Barta's rule for the spin-1/2 XXZ model on a graph of six sites and eight bonds

The bonds ⟨ij⟩ are 1–2, 1–3, 2–3, 2–4, 3–5, 3–6, 4–6, 5–6. H = Σ J [SᵢˣSⱼˣ + SᵢʸSⱼʸ + Δ SᵢᶻSⱼᶻ], in the sector whose total Sᶻ is N below its maximum. Does Barta's rule, that E₀ ≥ min Hψ/ψ for positive ψ, apply to the lowest level E₀ of the sector named? Enclose that level.
  (a) N = 3; J = 8 on 1–3, 3–5 and 4 elsewhere; Δ = 1; even under the site swap (1 5)(2 6) and odd under ↑ ↔ ↓
  (b) N = 3; J = 4; Δ = 1; even under the site swap (1 5)(2 6) and odd under ↑ ↔ ↓
  (c) N = 3; J = 8 on 2–3, 3–6 and 4 elsewhere; Δ = 2; odd under the site swap (1 5)(2 6) and odd under ↑ ↔ ↓

Bounds are rounded outwards (lower ones down, upper ones up). Percentages come from the rounded numbers as printed.

(a) The amplitudes (with their weights) are ψ₁ on ↓↓↓↑↑↑ (4), ψ₂ on ↓↓↑↑↓↑ (4), ψ₃ on ↓↓↑↑↑↓ (4), ψ₄ on ↓↑↓↑↓↑ (2), ψ₅ on ↓↑↓↑↑↓ (4), ψ₆ on ↓↑↑↓↓↑ (2). The weight w counts the configurations that share an amplitude, up to a sign. H is symmetric for the squared norm Σ wψ², and ⟨H⟩ = Σ wψ(Hψ)/Σ wψ². Now
  (Hψ)₁ = 2ψ₁ + 4ψ₂
  (Hψ)₂ = 4ψ₁ − 4ψ₂ + 2ψ₃ + 2ψ₄ + 4ψ₅ + 2ψ₆
  (Hψ)₃ = 2ψ₂ − 4ψ₃ − 4ψ₆
  (Hψ)₄ = 4ψ₂ + 2ψ₄ + 4ψ₅
  (Hψ)₅ = 4ψ₂ + 2ψ₄ − 2ψ₅ − 2ψ₆
  (Hψ)₆ = 4ψ₂ − 8ψ₃ − 4ψ₅ − 6ψ₆
The rule needs every off-diagonal element of H to be negative or zero. Around ψ₄ → ψ₂ → ψ₅ → ψ₄ the elements are 4, 4, 2. An odd number are positive, and changing the signs of amplitudes keeps the elements' product. So they cannot all be made negative, and the rule does not apply.

For an upper bound, ψ = (1, −4, 4, 0, 3, 8) has Hψ = (−14, 56, −56, −4, −38, −108) and ⟨H⟩ = (−56 − 896 − 896 − 456 − 1728)/(4 + 64 + 64 + 36 + 128) = −504/37 ≤ −13.6216. Yet (1, 3, 1, 1, 1, 1) goes to (14, 2, −2, 18, 10, −6), from which the rule would give the false E₀ ≥ −6.

Making every off-diagonal element negative can only lower E₀, as replacing ψ by |ψ| shows, and then the rule holds. That matrix maps (2, 7, 6, 3, 5, 12) to (−24, −98, −86, −42, −68, −168), so E₀ ≥ −43/3 ≥ −14.3334. Completing squares keeps the signs:
  ⟨ψ|H + 14|ψ⟩ = 4(4ψ₁ + ψ₂)² + 2(ψ₂ + 4ψ₄ + ψ₅)² + (8/5)(ψ₂ + 5ψ₃ − 2ψ₆)² + (4/15)(7ψ₂ − 5ψ₅ + 6ψ₆)² + (2/87)(29ψ₂ + 35ψ₅)² + (324/29)ψ₅² ≥ 0,
so E₀ ≥ −14.

Hence −14 ≤ E₀ ≤ −13.6216, a gap of 5.0% of the trial energy's depth below the best unsymmetrized configuration (at −6). Numerically (uncertified) E₀ ≈ −13.6489, so the lower bound has 93% of the slack.

(b) Now
  (Hψ)₁ = 2ψ₁ + 2ψ₂
  (Hψ)₂ = 2ψ₁ − 2ψ₂ + 2ψ₃ + 2ψ₄ + 2ψ₅ + 2ψ₆
  (Hψ)₃ = 2ψ₂ − 4ψ₃ − 2ψ₆
  (Hψ)₄ = 4ψ₂ + 4ψ₅
  (Hψ)₅ = 2ψ₂ + 2ψ₄ − 2ψ₅ − 2ψ₆
  (Hψ)₆ = 4ψ₂ − 4ψ₃ − 4ψ₅ − 4ψ₆
Around ψ₄ → ψ₂ → ψ₅ → ψ₄ the elements are 4, 2, 2, so again the rule does not apply.

For an upper bound, ψ = (1, −6, 6, 1, 4, 11) has Hψ = (−10, 58, −58, −8, −40, −108) and ⟨H⟩ = (−40 − 1392 − 1392 − 16 − 640 − 2376)/(4 + 144 + 144 + 2 + 64 + 242) = −9.76. Yet (1, 3, 1, 1, 1, 1) goes to (8, 4, 0, 16, 4, 0), from which the rule would give the false E₀ ≥ 0.

With its off-diagonal elements made negative, H maps (1, 5, 4, 4, 4, 8) to (−8, −52, −42, −36, −42, −84), so E₀ ≥ −21/2 = −10.5. Better,
  ⟨ψ|H + 10|ψ⟩ = (4/3)(6ψ₁ + ψ₂)² + (8/3)(ψ₂ + 3ψ₃ − ψ₆)² + (4/5)(2ψ₂ + 5ψ₄ + 2ψ₅)² + (4/21)(8ψ₂ − 6ψ₅ + 7ψ₆)² + (1/420)(61ψ₂ + 96ψ₅)² + (15/4)ψ₂² ≥ 0,
so E₀ ≥ −10.

Hence −10 ≤ E₀ ≤ −9.76, a gap of 4.2% of the trial energy's depth below the best unsymmetrized configuration (at −4). Numerically E₀ ≈ −9.7640, so the lower bound has 98% of the slack.

(c) The amplitudes (with their weights) are ψ₁ on ↓↓↓↑↑↑ (4), ψ₂ on ↓↓↑↑↓↑ (4), ψ₃ on ↓↓↑↑↑↓ (4), ψ₄ on ↓↑↓↑↑↓ (4). Configurations unrelated to these vanish in this sector. Now
  (Hψ)₁ = 4ψ₁ + 2ψ₂ + 6ψ₃
  (Hψ)₂ = 2ψ₁ − 4ψ₂ + 2ψ₃ − 2ψ₄
  (Hψ)₃ = 6ψ₁ + 2ψ₂ − 12ψ₃ + 6ψ₄
  (Hψ)₄ = −2ψ₂ + 6ψ₃ − 4ψ₄
Around ψ₂ → ψ₁ → ψ₃ → ψ₂ the elements are 2, 6, 2, so again the rule does not apply.

For an upper bound, ψ = (−3, −2, 11, −5) has Hψ = (50, 34, −184, 90) and ⟨H⟩ = (−600 − 272 − 8096 − 1800)/(36 + 16 + 484 + 100) = −2692/159 ≤ −16.9308. Yet (3, 1, 2, 1) goes to (26, 4, 2, 6), from which the rule would give the false E₀ ≥ 1.

With its off-diagonal elements made negative, H maps (2, 2, 6, 3) to (−32, −30, −106, −52), so E₀ ≥ −53/3 ≥ −17.6667. Better,
  ⟨ψ|H + 17|ψ⟩ = (4/13)(−2ψ₂ + 6ψ₃ + 13ψ₄)² + (4/21)(21ψ₁ + 2ψ₂ + 6ψ₃)² + (4/4277)(214ψ₂ + 47ψ₃)² + (1012/141)ψ₂² ≥ 0,
so E₀ ≥ −17.

Hence −17 ≤ E₀ ≤ −16.9308, a gap of 1.4% of the trial energy's depth below the best unsymmetrized configuration (at −12). Numerically E₀ ≈ −16.9451, so the lower bound has 79% of the slack.